Free energy of the spin-½ XY ferromagnet in a field on the maple-leaf lattice at T = 4

The infinite maple-leaf lattice has sites A to F in each cell (x,y). The bonds are A–B, A–C, A–D, A–E(0,−1), A–F(0,−1), B–C, B–D(−1,0), B–E(−1,0), B–F(0,−1), C–D, C–E(−1,0), C–F, D–E, D–F, E–F and their translates, where a bare letter means cell 0. Each site has Pauli matrices X, Y, Z, and H is the sum of −XᵢXⱼ − YᵢYⱼ over bonds and −3 Zᵢ over sites. Bound f = −T ln tr e^(−H/T) per site.

Bounds are rounded outwards (lower ones down, upper ones up). Gaps and their scale Δ come from the printed numbers, and Δ is rounded up.

Cover the lattice with copies of a tile of N sites. The product of their Gibbs states gives Nf ≤ −T ln tr e^(−H_tile/T) + ⟨cut bonds⟩ (Gibbs–Bogoliubov). For a lower bound, put bonds related by H's symmetries in one class, and divide each coupling in the tile by the share of its class that the tiles keep. H is then the mean of that tiling's symmetric images, and as f is concave in H, Nf is at least the scaled tile's free energy.

The tile 1 = E(−1,0), 2 = A, 3 = B, 4 = C, 5 = D, 6 = F has the trace e^(4.61) + e^(9/2) + e^(3.99) + e^(7/2) + e^(3.06) + … ≈ 457.87, and the cut bonds average zero, so f ≤ −4.0843. Scaling 1–3, 2–3, 2–4, 3–4, 4–5, 5–6 by 3/2 and 1–4, 2–5, 4–6 by 2 makes the trace e^(5.68) + e^(5.66) + e^(4.65) + e^(9/2) + e^(3.88) + … ≈ 1066.6, so f ≥ −4.6482.

These are the bounds from the most compact tiles found, with times that leave out that search.
N | bonds kept | f ≥ | f ≤ | time
6 | 9 of 15 | −4.6482 | −4.0843 | 0.03 s
12 | 21 of 30 | −4.5319 | −4.1374 | 3 s

Now order the sites by y, then x, then letter. Give each a shield, a few earlier sites, and let h be its bonds to earlier sites plus its field. By strong subadditivity, f is at least the mean over sites of ⟨h⟩ − T[S(site and shield) − S(shield)]. Each term alone is at least −T ln λmax(R), where R is e^(−h/T) traced over the site.
A has the earlier neighbours F(0,−1), E(0,−1), and R has eigenvalues 2.589, 2.807, 2.942, 3.160. Its shield then grows by E(−1,0), D(−1,0).
B has the earlier neighbours A, E(−1,0), D(−1,0), F(0,−1), and R spans 2.589 to 4.442.
C has the earlier neighbours B, A, E(−1,0), and R has eigenvalues 2.696 (×2), 2.763 (×2), 2.923, 3.129, 3.584, 3.656. Its shield then grows by F(1,−1).
D has the earlier neighbours C, A, and R has eigenvalues 2.589, 2.807, 2.942, 3.160. Its shield then grows by F(1,−1), E(1,−1).
E has the earlier neighbour D, and R has eigenvalues 2.696, 2.763. Its shield then grows by F(1,−1), C, E(1,−1).
F has the earlier neighbours E, D, C, and R has eigenvalues 2.696 (×2), 2.763 (×2), 2.923, 3.129, 3.584, 3.656. Its shield then grows by F(−1,0).
So −(2/3) ln(3.160 × 4.442 × 3.656 × 3.160 × 2.763 × 3.656) gives f ≥ −4.94. The Markov entropy decomposition instead minimizes that mean over density matrices that agree wherever their images under H's symmetries overlap, with shields grown to k sites. Its gap to the best tiling's f ≤ −4.1374 is given relative to Δ = 1.56, the most that the best lower bound lets f lie below −T ln 2.
k | unknown averages | f ≥ | gap/Δ | time
1 | 154 | −4.4317 | 19% | 0.9 s
2 | 154 | −4.4140 | 18% | 0.6 s
3 | 217 | −4.3514 | 14% | 0.7 s
4 | 649 | −4.3250 | 12% | 2 s

These are some uncertified averages in the density matrices that attain those bounds.
average | k = 1 | k = 2 | k = 4
⟨XX⟩ on A, B | 0.287 | 0.282 | 0.251
⟨XX⟩ on A, D | 0.280 | 0.271 | 0.229
⟨XX⟩ on A, F(0,−1) | 0.285 | 0.266 | 0.247
⟨Z⟩ on A | 0.477 | 0.482 | 0.500
⟨XX⟩ on A, E(−1,0) | 0.411 | 0.413 | 0.134
⟨XX⟩ on A, D(−1,0) | 0.326 | 0.332 | 0.118
⟨XX⟩ on E(−1,0), F(0,−1) | 0.325 | 0.197 | 0.112
⟨XX⟩ on D(−1,0), F(0,−1) | 0.401 | 0.369 | 0.145

With translations as the only lattice symmetry, k = 3 gives −4.3611. For comparison, the high-temperature series −T ln 2 − 7T⁻¹ − (8/3)T⁻² + 30T⁻³ is no bound. It is set beside the bounds on f here.
T | k = 3 ≥ | tiles ≤ | series
16 | −11.539 | −11.481 | −11.531
8 | −6.422 | −6.307 | −6.403
4 | −4.352 | −4.137 | −4.221
2 | −3.778 | −3.435 | −1.803
1 | −3.702 | −3.251 | 19.640